From DQ towards DQG, one inequality at a time: H₂AsSeH with its H1–As–Se–H3 dihedral at 150°, (4e, 4o)

The model geometry is Cs, with these bond lengths in Å: As–Se 2.38; As–H1, As–H2 1.52; Se–H3 1.47. Angles: H1–As–Se 95°, H3–Se–As 92°. Dihedral: H1–As–Se–H3 134°. From there the two halves turn rigidly about As–Se, until the dihedral H1–As–Se–H3 is 150°. H is the Coulomb Hamiltonian of 4 electrons in the 4 natural orbitals of a singlet CASSCF/cc-pVDZ solution, with 33 inner orbitals kept full. This finite model is defined by its integrals in double precision, and its lower bounds say nothing about the continuum.

Orbitals (main atomic weights):
1: σ(Se–H3); Se 4p 56%, H3 1s 41%
2: σ(As–Se); Se 4p 56%, As 4p 39%
3: σ*(As–Se); Se 4p 43%, As 4p 42%
4: σ*(Se–H3); H3 1s 43%, Se 4p 36%

The determinant Φ with occupations |2200⟩ lies at −4635.7342 hartree. E is H's lowest singlet eigenvalue, in millihartree (mEh) from there, and −E will be called the correlation energy. Starting from the DQ lower bound, how much does each short violated inequality of type G buy?

Energy bounds are rounded outwards (lower ones down, upper ones up). The gaps and percentages that follow come from the printed numbers.

⟨H⟩ is linear in the one- and two-electron density matrices (the moments), so its minimum under conditions that every state obeys is a lower bound, here certified in interval arithmetic. The minimizing moments are called the optimum. With annihilators a, occupations n = a†a and their total N, ⟨B†B⟩ ≥ 0 for any linear combination B of monomials aa (D), a†a† (Q) or a†a (G). The moments are spin-invariant, and obey the sum rules ⟨X(N − 4)⟩ = ⟨XS_z⟩ = 0 for X = 1 or a†a.

Full CI (20 singlet functions) gives a state Ψ with the leading weights |2200⟩ 0.969, |2020⟩ 0.014, |0202⟩ 0.0099, |0211⟩ 0.0024, |1111⟩ 0.0020, |2011⟩ 0.0019 and occupations 1.972, 1.965, 0.036, 0.027. Ψ proves E ≤ −29.848 and is numerically exact, so a lower bound's gap to that is its own slack. DQ gives E ≥ −51.4, a gap of 72% of the correlation energy, and DQG gives E ≥ −30.672 (2.8%, in 0.07 s). Each step below finds a few monomials that expose a violation in the last optimum, imposes the condition on all their combinations (a small block of its matrix), and minimizes again. Progress is given as a share of the way from DQ to DQG. Moments are uncertified, and those of the DQ optimum include the occupations 1.953, 1.953, 0.047, 0.048.

Step 1. The optimum violates G on orbitals 1 [σ(Se–H3)], 2 [σ(As–Se)], 3 [σ*(As–Se)] and 4 [σ*(Se–H3)]. Take B₁ = a†₃↓a₂↓, B₂ = a†₄↑a₁↑ and B₃ = a†₂↑a₃↑.
rounded mean of | Ψ | DQ
B₁†B₁ = n₂↓(1−n₃↓) = n₂↓ − n₂↓n₃↓ | 0.981 | 0.976
B₂†B₂ = n₁↑(1−n₄↑) = n₁↑ − n₁↑n₄↑ | 0.984 | 0.976
B₃†B₃ = (1−n₂↑)n₃↑ = n₃↑ − n₂↑n₃↑ | 0.016 | 0.024
B₁†B₂ = a†₂↓a₃↓a†₄↑a₁↑ = −a†₂↓a†₄↑a₃↓a₁↑ | −0.001 | 0.000
B₁†B₃ = a†₂↓a₃↓a†₂↑a₃↑ = a†₂↑a†₂↓a₃↓a₃↑ | −0.117 | −0.163
B₂†B₃ = a†₁↑a₄↑a†₂↑a₃↑ = −a†₁↑a†₂↑a₄↑a₃↑ | 0.006 | 0.152
For B = B₁ − B₂ + 5B₃, the last column gives ⟨B†B⟩ = 0.976 + 0.976 + 25×0.024 − 2×0.000 − 10×0.163 − 10×0.152 = −0.598, against 1.137 in Ψ. Then E ≥ −43.4, up by 8.0, and 39% of the way.

Step 2. The optimum violates G on orbitals 3 [σ*(As–Se)] and 4 [σ*(Se–H3)]. Take B₁ = a†₄↑a₃↓ and B₂ = a†₃↑a₄↓.
rounded mean of | Ψ | after step 1
B₁†B₁ = n₃↓(1−n₄↑) = n₃↓ − n₃↓n₄↑ | 0.014 | 0.003
B₂†B₂ = (1−n₃↑)n₄↓ = n₄↓ − n₃↑n₄↓ | 0.010 | 0.003
B₁†B₂ = a†₃↓a₄↑a†₃↑a₄↓ = −a†₃↑a†₃↓a₄↓a₄↑ | −0.004 | −0.011
In the last column the cross term's size exceeds the Cauchy–Schwarz limit √(0.003×0.003) = 0.003. For B = B₁ + B₂, ⟨B†B⟩ = 0.003 + 0.003 − 2×0.011 = −0.016, against 0.016 in Ψ. Then E ≥ −42.8, up by 0.6, and 41% of the way.

Step 3. The optimum violates G on orbitals 1 [σ(Se–H3)], 2 [σ(As–Se)], 3 [σ*(As–Se)] and 4 [σ*(Se–H3)]. Take B₁ = a†₄↓a₁↓, B₂ = a†₂↑a₃↑ and B₃ = a†₁↑a₄↑.
rounded mean of | Ψ | after step 2
B₁†B₁ = n₁↓(1−n₄↓) = n₁↓ − n₁↓n₄↓ | 0.984 | 0.979
B₂†B₂ = (1−n₂↑)n₃↑ = n₃↑ − n₂↑n₃↑ | 0.016 | 0.021
B₃†B₃ = (1−n₁↑)n₄↑ = n₄↑ − n₁↑n₄↑ | 0.012 | 0.020
B₁†B₂ = a†₁↓a₄↓a†₂↑a₃↑ = −a†₁↓a†₂↑a₄↓a₃↑ | 0.025 | 0.084
B₁†B₃ = a†₁↓a₄↓a†₁↑a₄↑ = a†₁↑a†₁↓a₄↓a₄↑ | −0.100 | −0.131
B₂†B₃ = a†₃↑a₂↑a†₁↑a₄↑ = −a†₁↑a†₃↑a₄↑a₂↑ | −0.005 | 0.016
For B = B₁ − 3B₂ + 4B₃, the last column gives ⟨B†B⟩ = 0.979 + 9×0.021 + 16×0.020 − 6×0.084 − 8×0.131 − 24×0.016 = −0.448, against 0.490 in Ψ. Then E ≥ −41.7, up by 1.1, and 47% of the way.

Step 4. The optimum violates G on orbitals 3 [σ*(As–Se)] and 4 [σ*(Se–H3)]. Take B₁ = a†₃↑a₃↓ and B₂ = a†₄↑a₄↓.
rounded mean of | Ψ | after step 3
B₁†B₁ = (1−n₃↑)n₃↓ = n₃↓ − n₃↑n₃↓ | 0.003 | 0.003
B₂†B₂ = (1−n₄↑)n₄↓ = n₄↓ − n₄↑n₄↓ | 0.003 | 0.002
B₁†B₂ = a†₃↓a₃↑a†₄↑a₄↓ = a†₃↓a†₄↑a₄↓a₃↑ | −0.003 | −0.009
In the last column the cross term's size exceeds the Cauchy–Schwarz limit √(0.003×0.002) = 0.002. For B = B₁ + B₂, ⟨B†B⟩ = 0.003 + 0.002 − 2×0.009 = −0.013, against 0.000 in Ψ. Then E ≥ −40.8, up by 0.9, and 51% of the way.

Step 5. The optimum violates G on orbital 2 [σ(As–Se)]. For B = a†₂↑a₂↓, B†B = (1−n₂↑)n₂↓ = n₂↓ − n₂↑n₂↓ has the mean 0.001 in Ψ, but −0.003 in that optimum. Then E ≥ −40.6, up by 0.2, and 52% of the way.

Step 6. The optimum violates G on orbitals 3 [σ*(As–Se)] and 4 [σ*(Se–H3)]. Take B₁ = a†₄↑a₄↓ and B₂ = a†₃↑a₄↓.
rounded mean of | Ψ | after step 5
B₁†B₁ = (1−n₄↑)n₄↓ = n₄↓ − n₄↑n₄↓ | 0.0031 | 0.0023
B₂†B₂ = (1−n₃↑)n₄↓ = n₄↓ − n₃↑n₄↓ | 0.0103 | 0.0016
B₁†B₂ = −n₄↓a†₃↑a₄↑ | 0.0032 | 0.0052
In the last column the cross term's size exceeds the Cauchy–Schwarz limit √(0.0023×0.0016) = 0.0019. For B = B₁ − B₂, ⟨B†B⟩ = 0.0023 + 0.0016 − 2×0.0052 = −0.0065, against 0.0070 in Ψ. Then E ≥ −40.3, up by 0.3, and 54% of the way.

Step 7. The optimum violates G on orbitals 1 [σ(Se–H3)], 2 [σ(As–Se)], 3 [σ*(As–Se)] and 4 [σ*(Se–H3)]. Take B₁ = a†₄↓a₁↓, B₂ = a†₃↓a₂↓ and B₃ = a†₁↑a₄↑.
rounded mean of | Ψ | after step 6
B₁†B₁ = n₁↓(1−n₄↓) = n₁↓ − n₁↓n₄↓ | 0.984 | 0.981
B₂†B₂ = n₂↓(1−n₃↓) = n₂↓ − n₂↓n₃↓ | 0.981 | 0.976
B₃†B₃ = (1−n₁↑)n₄↑ = n₄↑ − n₁↑n₄↑ | 0.012 | 0.018
B₁†B₂ = a†₁↓a₄↓a†₃↓a₂↓ = −a†₁↓a†₃↓a₄↓a₂↓ | −0.005 | −0.003
B₁†B₃ = a†₁↓a₄↓a†₁↑a₄↑ = a†₁↑a†₁↓a₄↓a₄↑ | −0.100 | −0.120
B₂†B₃ = a†₂↓a₃↓a†₁↑a₄↑ = −a†₁↑a†₂↓a₄↑a₃↓ | 0.025 | 0.090
For B = B₁ − B₂ + 8B₃, the last column gives ⟨B†B⟩ = 0.981 + 0.976 + 64×0.018 + 2×0.003 − 16×0.120 − 16×0.090 = −0.245, against 0.743 in Ψ. Then E ≥ −39.6, up by 0.7, and 57% of the way.

Step 8. The optimum violates G on orbitals 1 [σ(Se–H3)], 2 [σ(As–Se)], 3 [σ*(As–Se)] and 4 [σ*(Se–H3)]. Take B₁ = a†₃↑a₂↑, B₂ = a†₂↓a₃↓ and B₃ = a†₁↑a₄↑.
rounded mean of | Ψ | after step 7
B₁†B₁ = n₂↑(1−n₃↑) = n₂↑ − n₂↑n₃↑ | 0.9805 | 0.9767
B₂†B₂ = (1−n₂↓)n₃↓ = n₃↓ − n₂↓n₃↓ | 0.0157 | 0.0229
B₃†B₃ = (1−n₁↑)n₄↑ = n₄↑ − n₁↑n₄↑ | 0.0120 | 0.0180
B₁†B₂ = a†₂↑a₃↑a†₂↓a₃↓ = a†₂↑a†₂↓a₃↓a₃↑ | −0.1174 | −0.1290
B₁†B₃ = a†₂↑a₃↑a†₁↑a₄↑ = −a†₁↑a†₂↑a₄↑a₃↑ | 0.0063 | 0.0752
B₂†B₃ = a†₃↓a₂↓a†₁↑a₄↑ = −a†₁↑a†₃↓a₄↑a₂↓ | −0.0014 | 0.0062
For B = B₁ + 4B₂ − 3B₃, the last column gives ⟨B†B⟩ = 0.9767 + 16×0.0229 + 9×0.0180 − 8×0.1290 − 6×0.0752 − 24×0.0062 = −0.1269, against 0.3963 in Ψ. Then E ≥ −39.0, up by 0.6, and 60% of the way.

Step 9. The optimum violates G on orbitals 3 [σ*(As–Se)] and 4 [σ*(Se–H3)]. Take B₁ = a†₄↑a₃↓, B₂ = a†₄↑a₄↓ and B₃ = a†₃↑a₄↓.
rounded mean of | Ψ | after step 8
B₁†B₁ = n₃↓(1−n₄↑) = n₃↓ − n₃↓n₄↑ | 0.0145 | 0.0068
B₂†B₂ = (1−n₄↑)n₄↓ = n₄↓ − n₄↑n₄↓ | 0.0031 | 0.0053
B₃†B₃ = (1−n₃↑)n₄↓ = n₄↓ − n₃↑n₄↓ | 0.0103 | 0.0047
B₁†B₂ = (1 − n₄↑)a†₃↓a₄↓ | 0.0032 | 0.0055
B₁†B₃ = a†₃↓a₄↑a†₃↑a₄↓ = −a†₃↑a†₃↓a₄↓a₄↑ | −0.0042 | −0.0057
B₂†B₃ = −n₄↓a†₃↑a₄↑ | 0.0032 | 0.0050
For B = B₁ − B₂ + B₃, the last column gives ⟨B†B⟩ = 0.0068 + 0.0053 + 0.0047 − 2×0.0055 − 2×0.0057 − 2×0.0050 = −0.0156, against 0.0067 in Ψ. Then E ≥ −38.0, up by 1.0, and 65% of the way.

Step 10. The optimum violates G on orbitals 1 [σ(Se–H3)], 2 [σ(As–Se)], 3 [σ*(As–Se)] and 4 [σ*(Se–H3)]. Take B₁ = a†₃↓a₂↓, B₂ = a†₂↑a₃↑ and B₃ = a†₁↑a₄↑.
rounded mean of | Ψ | after step 9
B₁†B₁ = n₂↓(1−n₃↓) = n₂↓ − n₂↓n₃↓ | 0.9805 | 0.9793
B₂†B₂ = (1−n₂↑)n₃↑ = n₃↑ − n₂↑n₃↑ | 0.0157 | 0.0206
B₃†B₃ = (1−n₁↑)n₄↑ = n₄↑ − n₁↑n₄↑ | 0.0120 | 0.0193
B₁†B₂ = a†₂↓a₃↓a†₂↑a₃↑ = a†₂↑a†₂↓a₃↓a₃↑ | −0.1174 | −0.1208
B₁†B₃ = a†₂↓a₃↓a†₁↑a₄↑ = −a†₁↑a†₂↓a₄↑a₃↓ | 0.0247 | 0.0841
B₂†B₃ = a†₃↑a₂↑a†₁↑a₄↑ = −a†₁↑a†₃↑a₄↑a₂↑ | −0.0049 | 0.0005
For B = B₁ + 5B₂ − 4B₃, the last column gives ⟨B†B⟩ = 0.9793 + 25×0.0206 + 16×0.0193 − 10×0.1208 − 8×0.0841 − 40×0.0005 = −0.0977, against 0.3894 in Ψ. Then E ≥ −38.0, with no visible gain.

Some later steps, taken in the same way:
step | type | the block's lowest eigenvalue | E ≥ | of the way | gap over −E
15 | G | −0.00021 | −37.8 | 66% | 27%
20 | G | −0.000072 | −37.7 | 66% | 26%
25 | G | −0.000020 | −37.7 | 66% | 26%

At step 10, withdrawing the block of step 1, 2, 3, 4, 5, 6, 7, 8, 9 or 10 would cost 0.7, under 0.1, under 0.1, 0.6, 0.1, under 0.1, 1.6, 0.2, 1.0 or under 0.1 mEh. After step 25 the search finds nothing more to add. After step 25, the whole matrix still has an eigenvalue of −0.071 in G.